One qubit and three modes with transverse and rotating-wave coupling

With Pauli matrices X, Y, Z and untruncated oscillators a, b and c, in units of a's quantum,
H = Z + a†a + 2b†b + 2c†c + 0.4X(a + a†) + [(0.5X − 0.5iY)b† + h.c.] + 0.4X(c + c†).
Bound the ground energy E from below, by sums of squares and by constraints on the ground state's moments.

Bounds are rounded outwards (lower ones down, upper ones up). Gaps and percentages come from the printed numbers, unless stated otherwise.

H is real and commutes with Z(−1)^(a†a + b†b + c†c). A Ritz state with up to 6 quanta gives E ≤ −1.10774525, which is S ≈ 0.108 below the uncoupled level at −1.000. Dropping the squares A†A with A = 0.4X + a, 2A†A with A = 0.25X − 0.25iY + b and 2A†A with A = 0.2X + c leaves −0.49 + 0.75Z, so E ≥ −1.2400, a gap of 1.2 S.

Any other squares A†A may be dropped too, if what remains acts on the qubit alone. Letting A combine a, a†, b, b†, c, c† and qubit operators of the same symmetry gives −1.1128, closing 96% of that gap. Further terms in A, the best pair first, with the runners-up in brackets:
Za and Za†: −1.1091, 99% closed (in their place, the pair with Zc would reach about −1.1105 and that with Zb −1.1121).
Zc and Zc†: −1.10820, 99.7% closed (in their place, the pair with Zb would reach about −1.10884).

Pruned and rounded, such a certificate is H = R + Σ Qᵢⱼvᵢ†vⱼ, with Q positive semidefinite and given by its lower triangle:
v = (X, iY, b, b†, c, c†, Za, Za†),
Q = [0.521; −0.5, 0.536; 0.509, −0.488, 1.995; −0.009, 0.012, 0, 0.005; 0.315, −0.086, −0.001, −0.05, 1.982; 0.085, −0.086, 0.05, 0.001, 0, 0.018; −0.116, 0.284, 0.002, 0.051, 0.024, −0.008, 0.964; −0.116, 0.116, −0.051, −0.002, 0.008, −0.024, 0, 0.036].
Expanding reproduces H's terms with oscillators, for example:
Xa: 0.284 + 0.116 = 0.4
Xb: 0.509 − 0.009 = 0.5
iYb: 0.488 + 0.012 = 0.5
Xc: 0.315 + 0.085 = 0.4
a†a: 0.964 + 0.036 = 1
b†b: 1.995 + 0.005 = 2
c†c: 1.982 + 0.018 = 2
iYa: 0.116 − 0.116 = 0
iYc: 0.086 − 0.086 = 0
bc: 0.05 − 0.05 = 0
What remains is R = −1.116, so E ≥ −1.116. This short version closes 94% of the first gap.

Allowing every A that is linear in the oscillators is the same as minimizing ⟨H⟩ over moments of degree 2 with all ⟨A†A⟩ ≥ 0, and gives −1.10811. An eigenstate also has ⟨[H, O]⟩ = 0, which that optimum violates. Of the most violated cases, these four gain most, with shares from unrounded bounds:
[H, Xa] = −0.4 − Xa + 2iYa + Zab − Zb†a has the mean 0.0015. Imposed alone, it closes under 1% of what is left.
[H, iYa] = −0.4Z + 2Xa − iYa − 0.8(Za² + Za†a + Zac + Zc†a) − Zab − Zb†a has the mean 0.0017. Imposed alone, it closes under 1% of what is left.
[H, Xc] = −0.4 − 2Xc + 2iYc + Zbc − Zb†c has the mean 0.0012. Imposed alone, it closes under 1% of what is left.
[H, Xb] = −0.5 − 0.5Z − 2Xb + 2iYb + Zb² − Zb†b has the mean 0.0010. Imposed alone, it closes under 1% of what is left.
A ground state has ⟨O†[H, O]⟩ ≥ 0 as well, since O cannot lower its energy. The cases that limit the fourth moments are
O = a²: ⟨0.8Xa†²a + 2a†²a²⟩ ≤ 0.
O = ab: ⟨0.5Xa†b†a − 0.5iYa†b†a + 0.4Xa†b†b + 3a†b†ab⟩ ≤ 0.
O = ac: ⟨0.4(Xa†c†a + Xa†c†c) + 3a†c†ac⟩ ≤ 0.
O = b²: ⟨Xb†²b − iYb†²b + 4b†²b²⟩ ≤ 0.
O = bc: ⟨0.4Xb†c†b + 0.5Xb†c†c − 0.5iYb†c†c + 4b†c†bc⟩ ≤ 0.
O = c²: ⟨0.8Xc†²c + 4c†²c²⟩ ≤ 0.

In the table O runs over the products whose commutator fits the degree, and ⟨Oᵢ†[H, Oⱼ]⟩ is a positive matrix.
constraints | moments | lower bound | gap/S | time
degree 2: squares | 31 | −1.10811 | 0.0034 | 10 ms
and [H, O] | 31 | −1.10798 | 0.0022 | 10 ms
and O†[H, O] | 31 | −1.10798 | 0.0022 | 20 ms
degree 4: squares alone | 219 | −1.10811 | 0.0034 | 0.1 s
and O†[H, O] for O = a², ab, ac, b², bc, c² | 219 | −1.10774618 | 8.6e-6 | 0.1 s
and [H, O] | 219 | −1.10774573 | 4.4e-6 | 0.2 s
and O†[H, O] | 219 | −1.10774526 | 9.3e-8 | 0.4 s
Squares of degree 4 alone gain nothing, as their quartic terms cannot cancel. The solver's residuals are bounded with the ground state's ‖aᵏψ‖ ≤ 0.4ᵏ, ‖bᵏψ‖ ≤ 0.5ᵏ and ‖cᵏψ‖ ≤ 0.2ᵏ, which follow from taking those powers for O. Maximizing ⟨H⟩ under the last row's constraints gives E ≤ −1.1077451 with no trial state.

With ⟨H⟩ held below the Ritz bound, the sixth row encloses these moments of the equal mixture of ground states:
moment | first row's optimum (uncertified) | proved
⟨Z⟩ | −0.927 | [−0.9278, −0.9277]
⟨Xa⟩ | −0.170 | [−0.1684, −0.1683]
⟨Xb⟩ | −0.021 | [−0.0207, −0.0206]
⟨iYb⟩ | −0.002 | [−0.0021, −0.0020]
⟨Xc⟩ | −0.115 | [−0.1145, −0.1144]
⟨a²⟩ | 0.068 | [0.0673, 0.0674]
⟨a†a⟩ | 0.034 | [0.0328, 0.0329]
⟨b†b⟩ | 0.004 | [0.0037, 0.0038]
⟨c†c⟩ | 0.014 | [0.0142, 0.0143]